A two-dimensional exciton moving across a magnetic field

An electron and a hole with mass ratio m_h/m_e = 1 have pseudomomentum K = 8 across a field B = 4, which puts their guiding centres K/B = 2 apart. In units with reduced mass and Coulomb coupling 1, their relative motion has H = ½p² + 2(x − 2)² + 2y² − 1/r. Enclose E, the lowest level with even parity under y → −y, in the 2D continuum.

Bounds, including intermediate ones, are rounded outwards (lower ones down, upper ones up). Gaps and percentages come from the printed numbers.

Expanded, H = H₀ − 1/r with H₀ = ½p² + 2r² − 8x + 8. Its normal modes have Ω = 2 along x; Ω = 2 along y. So its spectrum in the sector starts at E₀ = 2.

Dropping the harmonic terms leaves the Coulomb level n = 1/2, so E ≥ −2. Giving 0.43p² to the attraction puts its level n = 1/2 at −2/0.86. Then H₀ − 0.43p² starts at 2·√0.14 ≥ 0.7483. Together, E ≥ −1.5773. From above, the trial function e^(−λr) with n, abs(m) = 1/2, 0 has ⟨H⟩ = 0.5λ² − 2λ + 8 + 3/λ², and λ = 2.4 gives E ≤ 6.6009.

To prove E ≥ ε, show that H − ε has no negative eigenvalue. For a share t of the kinetic energy, write H − ε = [t(p² + λ²)/2 − 1/r] + W. The bracket is diagonal in the Sturmians, which are Coulomb functions with the common exponent λ and ⟨1/r⟩ = 1. Its entries are tλn − 1, with n = radial nodes + |m| + ½, so only the first few are negative. If W ≥ 0, then W ≥ WP(PWP)⁻¹PW for any projector P (Aronszajn), and with P on a few Sturmians that leaves a finite matrix. For one function φ, with w = ⟨s, Wφ⟩ on each Sturmian s, the determinant changes sign, so that one negative eigenvalue is lifted, if ⟨φ, Wφ⟩ + Σw²/(tλn − 1) < 0. Sturmians left out of a table have w = 0.

Take t = 0.22, λ = 3.5 and ε = 0.4. Then H₀ − 0.11p² starts at 2·√0.78 ≥ 1.7663. That is at least ε + tλ²/2 = 1.7475, so W ≥ 0. For the single Sturmian φ with n, abs(m) = 1/2, 0,
  Wφ = [1.365/r + 1.475 + 2r² − 8x]φ.
The table has each operator's element between s and φ at λ = 1. By scaling, w is their sum with the weights 1.475/3.5 ≈ 0.42143, 2/3.5³ ≈ 0.046647 and −8/3.5² ≈ −0.65306, plus 1.365 for s = φ.
s (n, abs(m)) | overlap | r² | x | w | tλn − 1 | w²/(tλn − 1)
1/2, 0 | 1/2 | 3/4 | 0 | 1.611 | −0.615 | −4.220
3/2, 0 | −1/2 | −9/4 | 0 | −0.3157 | 0.155 | 0.6430
3/2, 1 | 0 | 0 | 3/4 | −0.4898 | 0.155 | 1.548
5/2, 0 | 0 | 9/4 | 0 | 0.1050 | 0.925 | 0.012
5/2, 1 | 0 | 0 | −√3/4 | 0.2828 | 0.925 | 0.08646
7/2, 0 | 0 | −3/4 | 0 | −0.03499 | 1.695 | 7.2e-4
The last column and ⟨φ, Wφ⟩ = 1.611 add up to −0.32 < 0. That lifts the bracket's only negative entry, so E ≥ 0.4.

Now P takes all Sturmians with n ≤ N. The upper bound is Rayleigh–Ritz's in the same shells, with its own λ, and both are checked in interval arithmetic.
N | functions | λ | t | lower | upper | gap/binding | seconds, given λ
1/2 | 1 | 3.5 | 0.22 | 0.4 | 6.7 | 12 | 0.01
3/2 | 3 | 3 | 0.152 | 1.15 | 4.4 | 6.1 | 0.02
5/2 | 6 | 2.6 | 0.141 | 1.37 | 2.9 | 2.9 | 0.03
9/2 | 15 | 2.6 | 0.124 | 1.452 | 1.78 | 0.62 | 0.02
13/2 | 28 | 3 | 0.0969 | 1.4645 | 1.524 | 0.11 | 0.04
19/2 | 55 | 3 | 0.09646 | 1.46698 | 1.4708 | 0.0072 | 0.05
27/2 | 105 | 4 | 0.05911 | 1.467109 | 1.467165 | 1.1e-4 | 0.1
39/2 | 210 | 4 | 0.0591 | 1.4671210 | 1.46712542 | 8.3e-6 | 0.4
55/2 | 406 | 6 | 0.028 | 1.46712538000 | 1.46712538018 | 3.4e-10 | 0.5
The binding energy obeys 0.53287461982 ≤ E₀ − E ≤ 0.53287462000, and relative gaps use its lower end. The earlier lower bounds fall short of the best upper one by 651% (free atom), 571% (shared kinetic energy) and 200% (one-function projection).

Perturbation theory from −2 adds 8.75 at first order, and −159/256 (|m| = 0) and −5.25 (|m| = 1) at second order. Its total, 0.879, is below the best lower bound by 110% of the binding energy.

Keeping only the lowest angular momenta, at N = 27/2 and the same λ, with t searched afresh:
max abs(m) | its weight in ψ at N = 55/2 (uncertified) | lower | upper
0 | 0.2163 | 0.3 | 6.6
1 | 0.3656 | 1.06 | 4.2
2 | 0.2323 | 1.31 | 2.6
3 | 0.1160 | 1.422 | 1.89
4 | 0.0473 | 1.458 | 1.63

The best Ritz function's moments (uncertified), with the first trial's in brackets, are ⟨1/r⟩ ≈ 0.551 (4.80), ⟨x²⟩ ≈ 3.94 (0.130), ⟨y²⟩ ≈ 0.245 (0.130) and ⟨x⟩ ≈ 1.92 (0).

Other levels, bounded the same way:
sector | level | lower | upper | level − E ≥ | ≤
odd in y | 1 | 3.50899 | 3.50900 | 2.04186 | 2.04188

Varying K/B, which leaves E₀ the same:
K/B | binding at least | at most
0.2 | 3.39621 | 3.39624
1.2 | 1.44892 | 1.44893
2 | 0.53287 | 0.53288
2.6 | 0.39587 | 0.39588